Ising model on the honeycomb lattice, with J₁, J₂, J₃, J₄, J₆ and J₇

The infinite honeycomb lattice consists of the integer points (x, y) with x − y not divisible by 3, with metric R² = x² + xy + y². Each site has a spin σ = ±1, and H = Σ J σᵢσⱼ, counting each pair once, with couplings labelled by symmetry class.

class | R² | example | pairs per site
1 | 1 | (1,0) to (0,1) | 3/2
2 | 3 | (2,0) to (0,1) | 3
3 | 4 | (−1,0) to (1,0) | 3/2
4 | 7 | (−2,0) to (0,1) | 3
6 | 12 | (−2,0) to (0,2) | 3
7 | 13 | (4,0) to (0,1) | 3

Bound the ground-state energy per site, E₀, for (J₁, J₂, J₃, J₄, J₆, J₇) = (5, 1, 2, 1, 1, −1), (10, −5, 5, −7, 2, 4), (3, 2, −3, 2, 2, 1) and (4, 2, −2, 1, 1, −1).

With spatial averages C = ⟨σᵢσⱼ⟩, the energy per site is E = (3/2)J₁C₁ + 3J₂C₂ + (3/2)J₃C₃ + 3J₄C₄ + 3J₆C₆ + 3J₇C₇. An inequality that holds in every state of a small cluster can be averaged over all the cluster's symmetry images. That makes it a linear constraint on these moments in any configuration, periodic or not. Below, a, b, c, … are the values on a cluster's sites, in order, and brackets give the classes of their pairs. Each step adds a constraint that the last optimum violates, and minimizes E again. The steps were picked from a wider search, with the final certificate known.

For (5, 1, 2, 1, 1, −1), E = (15/2)C₁ + 3C₂ + 3C₃ + 3C₄ + 3C₆ − 3C₇. Term by term, E ≥ −45/2 at the moments (C₁, C₂, C₃, C₄, C₆, C₇) = (−1, −1, −1, −1, −1, 1).
On the triangle a (0,−2), b (1,0), c (2,0) [bc in class 1; ab in 4; ac in 6], ⟨(a+b+c)²⟩ = 3 + 2C₁ + 2C₄ + 2C₆ ≥ 1, as the sum is odd, so L₁ = 1 + C₁ + C₄ + C₆ ≥ 0. It was −2 at the last optimum; now linear programming gives E ≥ −33/2 at (−1, −1, −1, −1, 1, 1).
On the triangle a (1,0), b (2,0), c (0,1) [ab, ac in 1; bc in 2], (a+b+c)² ≥ 1 gives L₂ = 1 + 2C₁ + C₂ ≥ 0. It was −2; now E ≥ −12 at (0, −1, −1, −1, 0, 1).
On (−1,0), (1,0), (1,2) [ab, bc in 3; ac in 6], (a+b+c)² ≥ 1 gives L₃ = 1 + 2C₃ + C₆ ≥ 0. It was −1; now E ≥ −21/2 at (−1, 1, −1, −1, 1, 1).
On (−1,0), (1,0), (2,1) [bc in 2; ab in 3; ac in 7], (a+b−c)² ≥ 1 gives L₄ = 1 − C₂ + C₃ − C₇ ≥ 0. It was −2, but (−1/5, −3/5, −3/5, −1, 1/5, 1) still reaches −21/2.
On (1,−1), (4,0), (0,1) [ac in 2; ab, bc in 7], (a−b+c)² ≥ 1 gives L₅ = 1 + C₂ − 2C₇ ≥ 0. It was −8/5; now E ≥ −123/14 at (−3/7, −1/7, −5/7, −1, 3/7, 3/7).
On (1,−1), (−2,0), (0,2) [ab, ac in 4; bc in 6], (a+b+c)² ≥ 1 gives L₆ = 1 + 2C₄ + C₆ ≥ 0. It was −4/7; now E ≥ −33/4 at (−1/2, 0, −1/2, −1/2, 0, 1/2).
On a (0,−1), b (1,−1), c (1,0), d (2,0), e (2,1) [ab, bc, cd, de in 1; ac, bd, ce in 2; ad, be in 4; ae in 6], ⟨(a+b+c+d+e)²⟩ = 5 + 8C₁ + 6C₂ + 4C₄ + 2C₆ ≥ 1, so L₇ = 2 + 4C₁ + 3C₂ + 2C₄ + C₆ ≥ 0. It was −1; now E ≥ −15/2 at (−3/5, 1/5, −1/5, 1/5, −3/5, 3/5).
On (2,−2), (−2,0), (0,2) [all pairs in class 6], (a+b+c)² ≥ 1 gives L₈ = 1 + 3C₆ ≥ 0. It was −4/5; now E ≥ −43/6 at (−5/9, 1/9, −1/3, 1/9, −1/3, 5/9).
On a (3,−2), b (−1,0), c (1,0), d (2,1), e (0,2) [cd, ce, de in 2; ac, bc in 3; ad, be in 4; ab in 6; ae, bd in 7], ⟨(a+b+c−d−e)²⟩ = 5 − 2C₂ + 4C₃ − 4C₄ + 2C₆ − 4C₇ ≥ 1, so L₉ = 2 − C₂ + 2C₃ − 2C₄ + C₆ − 2C₇ ≥ 0. It was −4/9; now E ≥ −7 at (−2/3, 1/3, −1/3, 0, −1/3, 1/3).
The certificate is E + 7 = (9/4)L₄ + (15/8)L₇ + (1/4)L₈ + (3/8)L₉, in which no term is negative. From above, a search of periodic cells suggests σ = −1 only where x − y ≡ 1, 4, 8, 11 mod 12 (8-site cell). Per cell 10 of 12, 8 of 24, 6 of 12, 12 of 24, 16 of 24 and 4 of 24 pairs are antiparallel, and the moments are (−2/3, 1/3, 0, 0, −1/3, 2/3), so E₀ = −7.
Relative to the ordering energy (a uniformly random configuration’s energy minus this one’s), 7, the gap went 221%, 136%, 71%, 50%, 50%, 26%, 18%, 7.1%, 2.4%, 0, and dropping one constraint reopens it to 50% (L₄), 18% (L₇), 1.0% (L₈) or 2.4% (L₉). The simpler choice of σ = −1 only where x − y ≡ 1 mod 3 (2-site cell) has moments (−1, 1, −1, −1, 1, −1), so the certificate's nonzero terms are L₈ = 4 and L₉ = 4, and it lies (1/4)·4 + (3/8)·4 = 5/2 above the lower bound.

For (10, −5, 5, −7, 2, 4), E = 15C₁ − 15C₂ + (15/2)C₃ − 21C₄ + 6C₆ + 12C₇. With L₁ to L₉, E ≥ −135/2 at (−1, 1, −1/3, 1, −1/3, −1).
On (0,−1), (1,0), (2,0) [bc in 1; ab in 2; ac in 4], (b+c−a)² ≥ 1 gives L₁₀ = 1 + C₁ − C₂ − C₄ ≥ 0. It was −2; now E ≥ −75/2 at (−1/3, −1/3, −1/3, 1, −1/3, −1).
On the sites of L₆, (b+c−a)² ≥ 1 gives L₁₁ = 1 − 2C₄ + C₆ ≥ 0. It was −4/3; now E ≥ −69/2 at (−1/3, −1/3, −1, 1, 1, −1).
On the sites of L₅, (a+b+c)² ≥ 1 gives L₁₂ = 1 + C₂ + 2C₇ ≥ 0. It was −4/3, but (1, 1, −1, 1, 1, −1) still reaches −69/2.
On (−1,0), (2,1), (0,2) [bc in 2; ac in 4; ab in 7], (a+b−c)² ≥ 1 gives L₁₃ = 1 − C₂ − C₄ + C₇ ≥ 0. It was −2; now E ≥ −169/6 at (−5/9, 1/9, −1/3, 1/3, −1/3, −5/9).
On (4,0), (0,1), (0,2) [bc in 1; ac in 6; ab in 7], (a+b+c)² ≥ 1 gives L₁₄ = 1 + C₁ + C₆ + C₇ ≥ 0. It was −4/9; now E ≥ −111/4 at (−1/2, 0, −1/2, 1/2, 0, −1/2).
On a (3,−2), b (0,−1), c (−1,0), d (2,1), e (1,2) [bc, de in 1; ab, ad in 4; ac, ae, bd, ce in 6; be, cd in 7], ⟨(b+c+d+e−a)²⟩ = 5 + 4C₁ − 4C₄ + 4C₇ ≥ 1, so L₁₅ = 1 + C₁ − C₄ + C₇ ≥ 0. It was −1/2; now E ≥ −51/2 at (−1/3, 1/3, −1/3, 1/3, −1/3, −1/3).
The certificate is E + 51/2 = (15/4)L₃ + 9L₁₀ + (3/4)L₁₁ + 6L₁₃ + (3/2)L₁₄ + (9/2)L₁₅. Take σ = −1 only where x − y ≡ 0, 1 mod 4 (8-site cell). Per cell 8 of 12, 8 of 24, 8 of 12, 8 of 24, 16 of 24 and 16 of 24 pairs are antiparallel, which matches the optimum, so E₀ = −51/2.
Relative to the ordering energy, 51/2, the gap went 165%, 47%, 35%, 35%, 10%, 8.8%, 0, and dropping one constraint reopens it to 15% (L₃), 27% (L₁₀), 35% (L₁₃) or 8.8% (L₁₅). Dropping just L₁₁ or L₁₄ costs nothing. For general couplings the multipliers are 3J₃/4 on L₃, (3J₁ − 6J₂ − 6J₇)/4 on L₁₀, (2J₂ + 4J₆ − J₁ − J₃ − 4J₄ − 2J₇)/4 on L₁₁, (6J₇ − 3J₁ − 6J₂)/4 on L₁₃, (J₁ − 2J₂ − 2J₃ + 4J₄ + 8J₆ + 2J₇)/4 on L₁₄ and (J₁ + 4J₂ + J₃ − 2J₄ − 4J₆ + 2J₇)/2 on L₁₅. Varying J₇ alone, the proof holds for 1 ≤ J₇ ≤ 11/2. Above 11/2 the structure is beaten by σ = −1 only where x − y ≡ 1 mod 3 (2-site cell), with moments (−1, 1, −1, −1, 1, −1).

For (3, 2, −3, 2, 2, 1), E = (9/2)C₁ + 6C₂ − (9/2)C₃ + 6C₄ + 6C₆ + 3C₇. With L₁ to L₁₅, E ≥ −49/4 at (1/2, −1, 1, −1/3, −1/3, 0).
On (2,0), (0,1), (1,2) [all pairs in class 2], (a+b+c)² ≥ 1 gives L₁₆ = 1 + 3C₂ ≥ 0. It was −2; now E ≥ −23/2 at (0, −1/3, 1, −1/3, −1/3, −1/3).
On a (2,−2), b (3,−1), c (−1,0), d (0,1), e (1,2) [ab, cd, de in 2; ac, ad, bd, be in 4; ce in 6; ae, bc in 7], ⟨(a+b+c+d+e)²⟩ = 5 + 6C₂ + 8C₄ + 2C₆ + 4C₇ ≥ 1, so L₁₇ = 2 + 3C₂ + 4C₄ + C₆ + 2C₇ ≥ 0. It was −4/3; now E ≥ −83/8 at (−1/4, −1/6, 1, −1/12, −1/3, −5/12).
On a (3,−2), b (0,−1), c (1,−1), d (−1,0), e (1,0), f (2,0), g (0,1), k (2,1), l (1,2), add these lines, whose means follow the arrows:
  3(bd + kl) + 2eg − (ce + ef) → 6C₁
  ac + af + cd + cf + cg + fg + fl − 2(dg + gl) − 3(be + ek) → −3C₂
  −3(bg + gk) − 4(ae + de + el) → −18C₃
  3(ab + ak) → 6C₄
  4(ad + al + dl) + 3bk → 15C₆
  3(bl + dk) → 6C₇
  cl + df − 2ag → 0, in a further class 5, with R² = 9
Over 2⁹ states the least sum is −12, so L₁₈ = 4 + 2C₁ − C₂ − 6C₃ + 2C₄ + 5C₆ + 2C₇ ≥ 0. It was −5; now E ≥ −7 at (−1/6, −1/3, 5/18, 0, −1/3, −1/3).
On a (2,−2), b (3,−2), c (0,−1), d (1,−1), e (3,−1), f (−1,0), g (2,0), k (−1,1), l (0,1), m (2,1), o (0,2), p (1,2), add:
  4(ad + cd + eg + gm + kl + lo) + 2(ab + be + cf + fk + mp + op) → 36C₁
  8(bd + bg + df + fl + gp + lp) + 4(dg + dl + gl) → 60C₂
  −3(ag + cl + de + dk + go + lm) → −18C₃
  4(af + al + bc + bm + cg + dm + do + el + ep + fo + gk + kp) → 48C₄
  8(bf + bp + fp) + 3(ao + cm + ek) → 33C₆
  2(ap + bk + bo + cp + ef + fm) → 12C₇
  4(bl + dp + fg) − 2(ak + am + ce + co + eo + km) → 0, in class 5
Over 2¹² states the least sum is −45, so L₁₉ = 15 + 12C₁ + 20C₂ − 6C₃ + 16C₄ + 11C₆ + 4C₇ ≥ 0. It was −1/3; now E ≥ −221/32 at (−3/16, −7/24, 1/4, −1/48, −1/3, −17/48).
On the sites of L₁₉, add:
  ab + be + cf + fk + mp + op → 6C₁
  ac + dg + dl + em + gl + ko → 6C₂
  −(ag + cl + de + dk + go + lm) → −6C₃
  af + bc + bm + ep + fo + kp → 6C₄
  2(bf + bp + fp) + ao + cm + ek → 9C₆
  ap + bk + bo + cp + ef + fm → 6C₇
Over 2¹² states the least sum is −9, so L₂₀ = 3 + 2C₁ + 2C₂ − 2C₃ + 2C₄ + 3C₆ + 2C₇ ≥ 0. It was −5/24; now E ≥ −34/5 at (−1/5, −1/3, 7/15, −1/15, −1/15, −1/3).
The certificate is E + 34/5 = (7/80)L₁₆ + (3/20)L₁₇ + (27/80)L₁₈ + (9/40)L₁₉ + (9/16)L₂₀. Take σ = −1 only where 4x − y ≡ 0, 1, 3, 6, 8 mod 10 (20-site cell). Per cell 18 of 30, 40 of 60, 8 of 30, 32 of 60, 32 of 60 and 40 of 60 pairs are antiparallel, which matches the optimum, so E₀ = −34/5.
Relative to the ordering energy, 34/5, the gap went 80%, 69%, 53%, 2.9%, 1.6%, 0, and dropping one constraint reopens it to 0.94% (L₁₆), 2.9% (L₁₇), 14% (L₁₈), 2.9% (L₁₉) or 1.6% (L₂₀). The simpler choice of σ = −1 only where x + y ≡ 0, 1, 3, 6 mod 8 (16-site cell) has moments (0, −1/3, 1/3, 0, −1/3, −1/3), so the certificate's nonzero term is L₁₉ = 4/3, and it lies (9/40)·(4/3) = 3/10 above the lower bound.

For (4, 2, −2, 1, 1, −1), E = 6C₁ + 6C₂ − 3C₃ + 3C₄ + 3C₆ − 3C₇. With L₁ to L₂₀, E ≥ −7 at (−1/3, −1/3, 1, 0, 1/3, 1/3).
On the sites of L₄, (b+c−a)² ≥ 1 gives L₂₁ = 1 + C₂ − C₃ − C₇ ≥ 0. It was −2/3; now E ≥ −32/5 at (−7/15, −1/15, 7/15, 1/5, −1/3, 7/15).
On the sites of L₃, (a−b+c)² ≥ 1 gives L₂₂ = 1 − 2C₃ + C₆ ≥ 0. It was −4/15; now E ≥ −6 at (−1, 1, 1, −1, 1, 1).
On a (0,−1), b (1,−1), c (2,0), d (0,1), e (2,1) [ab, ce in 1; bc, bd, cd in 2; ad, de in 3; ac, be in 4; ae in 6], ⟨(a+b+c−d+e)²⟩ = 5 + 4C₁ − 2C₂ − 4C₃ + 4C₄ + 2C₆ ≥ 1, so L₂₃ = 2 + 2C₁ − C₂ − 2C₃ + 2C₄ + C₆ ≥ 0. It was −4, but (−5/9, 1/9, 1/3, 1/9, −1/3, 5/9) still reaches −6.
On a (2,−2), b (0,−1), c (1,−1), d (3,−1), e (−1,0), f (1,0), g (2,0), k (−1,1), l (0,1), m (2,1), o (0,2), p (1,2), r (−2,3), add:
  6(ac + bc + cf + dg + fg + fl + gm) − 6(be + mp) → 30C₁
  6(ab + af + bf + cg + df + dm + fm) − 6(ce + el + gp + lp) → 18C₂
  −6(bl + lm + lr) − 12(ef + fp) → −42C₃
  6(bg + cm + er + pr) − 6(ae + dp) → 12C₄
  12(bm + ep) → 24C₆
  −6(ap + bp + cr + de + em + gr) → −36C₇
  7(am + bd) + ak + bo + do + km − 6(cp + eg + fr) → 0, in class 5
Over 2¹³ states the least sum is −50, so L₂₄ = 25 + 15C₁ + 9C₂ − 21C₃ + 6C₄ + 12C₆ − 18C₇ ≥ 0. It was −8/3, but (−3/7, −1/7, 1/3, 5/21, −1/3, 3/7) still reaches −6.
On a cluster of 11 sites, optimized weights (not listed), checked on all 2¹¹ states, give L₂₅ = 48 + 70C₁ + 79C₂ − 10C₃ + 30C₄ + 23C₆ − 28C₇ ≥ 0. It was −64/7; now E ≥ −28/5 at (−17/75, 1/75, 1/3, −4/15, −1/3, 38/75).
On a (1,−1), b (1,0), c (4,0), d (0,1), e (2,1), f (3,1), g (0,2), k (3,2), l (−1,3), add:
  2ef + ab + bd + cf + dg + fk + gl → 8C₁
  ad + be + bg + ce + ck + dl + eg + ek → 8C₂
  ae + ag + bf + bl + el + fg → 6C₄
  af + al + fl → 3C₆
  −(cd + dk) → −2C₇
Over 2⁹ states the least sum is −5, so L₂₆ = 5 + 8C₁ + 8C₂ + 6C₄ + 3C₆ − 2C₇ ≥ 0. It was −8/25; now E ≥ −50/9 at (−7/27, −1/27, 13/27, −7/27, −1/27, 13/27).
The certificate is E + 50/9 = (2/51)L₂₁ + (151/306)L₂₂ + (2/51)L₂₃ + (10/153)L₂₄ + (8/153)L₂₅ + (49/306)L₂₆. Take σ = −1 only at (0,−1), (1,−1), (1,0), (4,0), (5,0), (−1,1), (0,1), (1,2), (0,4), with periods (3,3), (−3,6) (18-site 3×3 cell). Per cell 17 of 27, 28 of 54, 7 of 27, 34 of 54, 28 of 54 and 14 of 54 pairs are antiparallel, which matches the optimum, so E₀ = −50/9.
Relative to the ordering energy, 50/9, the gap went 26%, 15%, 8.0%, 8.0%, 8.0%, 0.80%, 0, and dropping one constraint reopens it to 1.9% (L₂₂), 0.38% (L₂₃), 0.80% (L₂₄), 8.0% (L₂₅) or 0.80% (L₂₆). Dropping just L₂₁ costs nothing. The simpler choice of σ = −1 only where x − y ≡ 1, 4, 8, 11 mod 12 (8-site cell) has moments (−2/3, 1/3, 0, 0, −1/3, 2/3), so the certificate's nonzero terms are L₂₁ = 2/3, L₂₂ = 2/3, L₂₄ = 2 and L₂₅ = 4/3, and it lies (2/51)·(2/3) + (151/306)·(2/3) + (10/153)·2 + (8/153)·(4/3) = 5/9 above the lower bound.

The searches whose results were kept took 2 s.